The one-dimensional soft-Coulomb model of [Li–H–H]⁺

Four electrons on a continuous line repel by w(r) = 1/√(r² + 0.5625), in atomic units. Fixed nuclei of charges 3, 1 and 1 at x = −1.5, 0 and 1.5 attract each with v(x) = −3/√((x + 1.5)² + 0.5625) − 1/√(x² + 0.5625) − 1/√((x − 1.5)² + 0.5625). E is the lowest singlet, and E′ the lowest triplet. Nuclear repulsion is not included.

Bounds, including those on v, orbital energies and Onsager's cost, are rounded outwards (lower ones down, upper ones up). Gaps and the percentage recovered come from the printed numbers.

Cutting the line at ±12 with Neumann conditions can only lower E, and v ≥ −0.443 outside. With one, two, three or four electrons out there, their repulsion dropped and the rest bounded as below, the energy is at least −8.981 − 0.443 = −9.424, −7.154 − 2 × 0.443 = −8.040, −4.055 − 3 × 0.443 = −5.384 or −4 × 0.443 = −1.772. So a lower bound for |x| < 12 holds on the whole line, up to −9.424.

At the nuclei, v(−1.5) = −4 − 1/√2.8125 − 1/√9.5625 = −4.920, v(0) = −3/√2.8125 − 4/3 − 1/√2.8125 = −3.718 and v(1.5) = −3/√9.5625 − 1/√2.8125 − 4/3 = −2.900. Inside the cuts, orbitals 1 to 4 have energies of at least −4.055, −2.991, −2.268, −1.673. Dropping w gives E ≥ −2 × 4.055 − 2 × 2.991 = −14.092.

Onsager: w is positive definite, so the four electrons with countercharges 1.7, 1 and 0.7 at −1.5, 0 and 1.5 have energy ≥ 0, self-terms included. In place of their repulsion, v becomes −1.3/√((x + 1.5)² + 0.5625) − 0.3/√((x − 1.5)² + 0.5625), at a cost of ½(4 + 1.7² + 1² + 0.7²)w(0) + 2.4w(1.5) + 1.19w(3) ≤ 7.403. The new levels inside the cuts give E ≥ −2 × 1.263 − 2 × 0.649 − 7.403 = −11.227, recovering 71% of w's effect (about 4.01).

A preliminary trial state gives E ≤ −10.07. Bazley's inequality w ≥ P[P(w + c)⁻¹P]⁻¹P − c holds for any projection P and shift c > 0. If P keeps the orbital products with energy under the cutoff −10.07 + 6c, all others stay at or above −10.07, and a finite matrix gives the bound. Projected singly, the pairs in the orbitals (1,1,2,2), even or odd under exchange, would trade means for harmonic means:
pair | number | ⟨w⟩ | 1/⟨1/(w + 0.1)⟩ − 0.1
(1,1) even | 1 | 0.992 | 0.907
(1,2) odd | 3 | 0.712 − 0.123 ≈ 0.589 | 0.528
(1,2) even | 1 | 0.712 + 0.123 ≈ 0.835 | 0.704
(2,2) even | 1 | 0.769 | 0.612
First order is about −14.092 + 0.992 + 3 × 0.589 + 0.835 + 0.769 ≈ −9.729. The cutoff −9.47 keeps 100 singlets and gives −10.116. The best trial state's main configurations in the first eight orbitals have these uncertified weights.
orbitals | energy | in that matrix's lowest state | in the best trial state
(1,1,2,2) | −2 × 4.055 − 2 × 2.991 = −14.092 | 0.7079 | 0.6988
(1,1,2,3) | −2 × 4.055 − 2.991 − 2.268 = −13.369 | 0.1320 | 0.1343
(1,1,2,4) | −2 × 4.055 − 2.991 − 1.673 = −12.774 | 0.1137 | 0.1170
(1,2,2,3) | −4.055 − 2 × 2.991 − 2.268 = −12.305 | 0.0302 | 0.0305
(1,1,3,3) | −2 × 4.055 − 2 × 2.268 = −12.646 | 0.0037 | 0.0037
(1,2,3,3) | −4.055 − 2.991 − 2 × 2.268 = −11.582 | 0.0027 | 0.0031
(1,1,3,4) | −2 × 4.055 − 2.268 − 1.673 = −12.051 | 0.0021 | 0.0023
all others | – | 0.0077 | 0.0103

Rayleigh–Ritz with walls at ±12 gives upper bounds, and gaps are relative to w's effect, 4.01.
c | cutoff | Neumann states | lower | upper | gap | time
0.1 | −9.47 | 100 | −10.116 | −10.078 | 0.95% | 80 ms
0.3 | −8.27 | 261 | −10.098 | −10.082 | 0.40% | 0.14 s
0.7 | −5.87 | 1238 | −10.0883 | −10.0835 | 0.12% | 0.98 s
With fewer states, Neumann cuts at ±3 give −10.300 inside but only −11.876 outside, and walls there give −9.810. Neumann cuts at ±5 give −10.091 inside but only −10.166 outside, and walls there give −10.081. Altogether −10.0883 ≤ E ≤ −10.0835.

The same method encloses the other state.
state | bound without w (inside the cuts) | main orbitals and weight | lower | upper | minus E
lowest triplet | −13.369 | (1,1,2,3), 76% | −9.7495 | −9.7406 | [0.3340, 0.3477]

Moving the three nuclei gives:
spacings | nuclear repulsion | that plus E | E′ − E
0.5, 0.5 | 4w(0.5) + 3w(1) = 6.8376 | [−4.997, −4.983] | [0.454, 0.481]
1, 1 | 4w(1) + 3w(2) = 4.6045 | [−6.338, −6.327] | [0.442, 0.474]
1.5, 1.5 | 4w(1.5) + 3w(3) = 3.35528 | [−6.7331, −6.7282] | [0.3340, 0.3477]
2, 2 | 4w(2) + 3w(4) = 2.6098 | [−6.816, −6.800] | [0.190, 0.223]
3, 3 | 4w(3) + 3w(6) = 1.7897 | [−6.781, −6.765] | [0.034, 0.065]
So along this path the total has a local minimum between (1.5, 1.5) and (3, 3).